The electric field gradient at O3 in 2,2′-bifuran from energy bounds alone

2,2′-Bifuran, C₈H₆O₂, has the SMILES c1coc(-c2ccco2)c1, whose order numbers its heavy atoms. It is held planar, with these (y, z) in Å and their images under (y, z) → (−y, −z): C1 (0.68, 2.88), C2 (−0.68, 2.78), O3 (−1.06, 1.47), C4 (0.08, 0.71), C6 (−1.18, −1.54). Hydrogens lie on the outer bisectors, with C–H = 1.09 Å. Ĥ is the Coulomb Hamiltonian of 8 of its 12 valence π electrons (62 electrons in all are frozen) in 8 orbitals: π₃² π₄² π₅² π₆² of Hartree–Fock (RHF) in 6-31G, and the 4 virtual π combinations closest to the STO-3G space. Its rounded integrals define a finite-basis problem, not the continuum one. Energies are in mEh, with totals counted from E(RHF) = −455.899 Eh. The Fock levels are π₃ −410 (18% each on C10 and C6), π₄ −401 (20% each on C1 and C7), π₅ −376 (19% each on C1 and C7), π₆ −275 (17% each on C2 and C8), π₇ 165 (16% each on C10 and C6), π₈ 276 (20% each on C2 and C8), π₉ 322 (22% each on C1 and C7) and π₁₀ 391 (23% each on C4 and C5). Percentages are uncertified weights of orbitals on atoms and, below, of vectors in excitations i → a of the RHF determinant (only the largest are listed).

ψ is the lowest of 900 ¹Ag states (in C₂h), and A is the electric field gradient at O3, Σq(3x² − r²)/r⁵ over all other charges q, about that nucleus, averaged over its C₂h images (in a.u.). Operators are projected on these states. Enclose ⟨A⟩ in ψ from the concavity of the lowest energy of Ĥ + λA, using a sharp floor under the second level and these trial states, found anew at each λ in fixed orbitals: configuration interaction truncated by excitation rank. Bounds are rounded outwards. Widths are taken from the printed bounds; other table entries, intermediate steps and diagnostics use unrounded values.

As exceptions, the worked example's bounds on ⟨A⟩, its δ, each λ* and ratios quoted in the text come from the printed numbers. The Ritz bound U is rounded up, and Temple's L down.

Shell by shell, RHF gives 0.8529 (nuclei and frozen electrons) − 2×0.5500 (π₃) − 2×0.3905 (π₄) − 2×0.0161 (π₅) + 2×0.0024 (π₆) ≈ −1.055. A's spectrum lies between A₋ = −2.77 and A₊ = 0.94. With ψ as a trial state, the lowest ¹Ag level of Ĥ + λ(A + 1.06) obeys E₀(λ) ≤ E₀(0) + λ(⟨A⟩ + 1.06). So ⟨A⟩ is enclosed by a Ritz bound U ≥ E₀(0) and Temple's L = E − σ²/(β − E) ≤ E₀(±λ), where E and σ are a trial state's mean energy and spread. β is the second level (at λ = 0, 22% π₅ → π₇) rounded down, and is proved by an untimed Cholesky factorization after lifting the lowest state. λ is in mEh per a.u.

CISDT (289 functions) has U = −79.9. At λ = 200, L = −152.63 − 95.710²/(56 + 152.63) ≈ −196.6, so ⟨A⟩ ≥ −1.06 + (−196.6 + 79.9)/200 ≈ −1.65. At λ = −100, L = −93.98 − 86.114²/(194 + 93.98) ≈ −119.8, so ⟨A⟩ ≤ −1.06 + (−79.9 + 119.8)/100 ≈ −0.66.
λ | E | σ | β | L | ⟨A⟩
−500 | −488.5 | 135 | −89 | −533.9 | ≤ −0.15
−200 | −146.9 | 82.0 | 155 | −169.3 | ≤ −0.61
−100 | −94.0 | 86.1 | 194 | −119.8 | ≤ −0.66
−50 | −82.2 | 89.5 | 200 | −110.6 | ≤ −0.44
−20 | −79.7 | 91.2 | 196 | −109.9 | ≤ 0.44
0 | −79.9 | 92.2 | 190 | −111.5 | –
50 | −86.7 | 93.8 | 166 | −121.5 | ≥ −1.90
100 | −101.6 | 94.5 | 134 | −139.6 | ≥ −1.66
200 | −152.6 | 95.7 | 56 | −196.6 | ≥ −1.65
500 | −423.6 | 130 | −273 | −535.5 | ≥ −1.98

Summed over excited states, the uncertified curvature −E₀″(0) is χ = 2×0.147²/276 (22% π₅ → π₇) + 2×0.513²/316 (37% π₃ → π₇) + 2×0.181²/383 (15% π₅ → π₇) + 2×0.458²/500 (44% π₄ → π₈) + … ≈ 0.00355. If the uncertainty δ = U − L(0) = 31.6 and χ stayed constant, ±λ would give a width of 2δ/λ + χλ, which is least, 0.95, at λ* = √(63.2/0.00355) ≈ 130. Of the actual 0.99, rounding aside, about 51% comes from curvature, 40% from the errors of L and the rest from the error of U. Upper bounds E cannot replace L: doing so at λ = ±2 would claim [−1.1111, −1.1039], and miss the true −1.1151.

For each trial space, trying round λ in a range set by λ*, the excitation gap and A's spread, and with the width in units of 0.0596, the distance from RHF's −1.0555 to the uncertified true −1.1151:
trial | dimension | ms each | δ | λ* | best λ tried | lower | upper | width
RHF | 1 | <0.1 | 350 | 440 | 100, −200 | A₋ | A₊ | 62
CISD | 81 | 0.5 | 33 | 140 | ±100 | −1.8 | −0.5 | 22
CISDT | 289 | 4 | 32 | 130 | 200, −100 | −1.65 | −0.66 | 17
CISDTQ | 611 | 24 | 1.5 | 29 | ±20 | −1.24 | −1.00 | 4.0
CISDTQ5 | 819 | 58 | 1.3 | 27 | ±20 | −1.22 | −1.01 | 3.5
CISDTQ56 | 891 | 73 | 0.018 | 3.2 | ±5 | −1.128 | −1.102 | 0.44

From CISDT to CISDTQ56, δ shrinks 1800-fold and the width 38-fold. The RHF value, −1.0555, is first excluded by CISDTQ56, and that proves that correlation in this space lowers ⟨A⟩ by 0.046 to 0.073 a.u. ⟨A⟩ is negative, as CISD is the first to prove. Of the uncertified shift, −0.0596, changes of occupation (chiefly π₄ −0.048, π₅ −0.060, π₆ −0.091, π₇ +0.094 and π₈ +0.061) supply −0.0195. The other −0.0401 is off-diagonal, A_pq times the density matrix, with its largest terms from π₃–π₇ (2×0.480×(−0.0167) ≈ −0.016), π₄–π₈ (2×0.365×(−0.0200) ≈ −0.015) and π₅–π₇ (2×0.102×(−0.0274) ≈ −0.0056).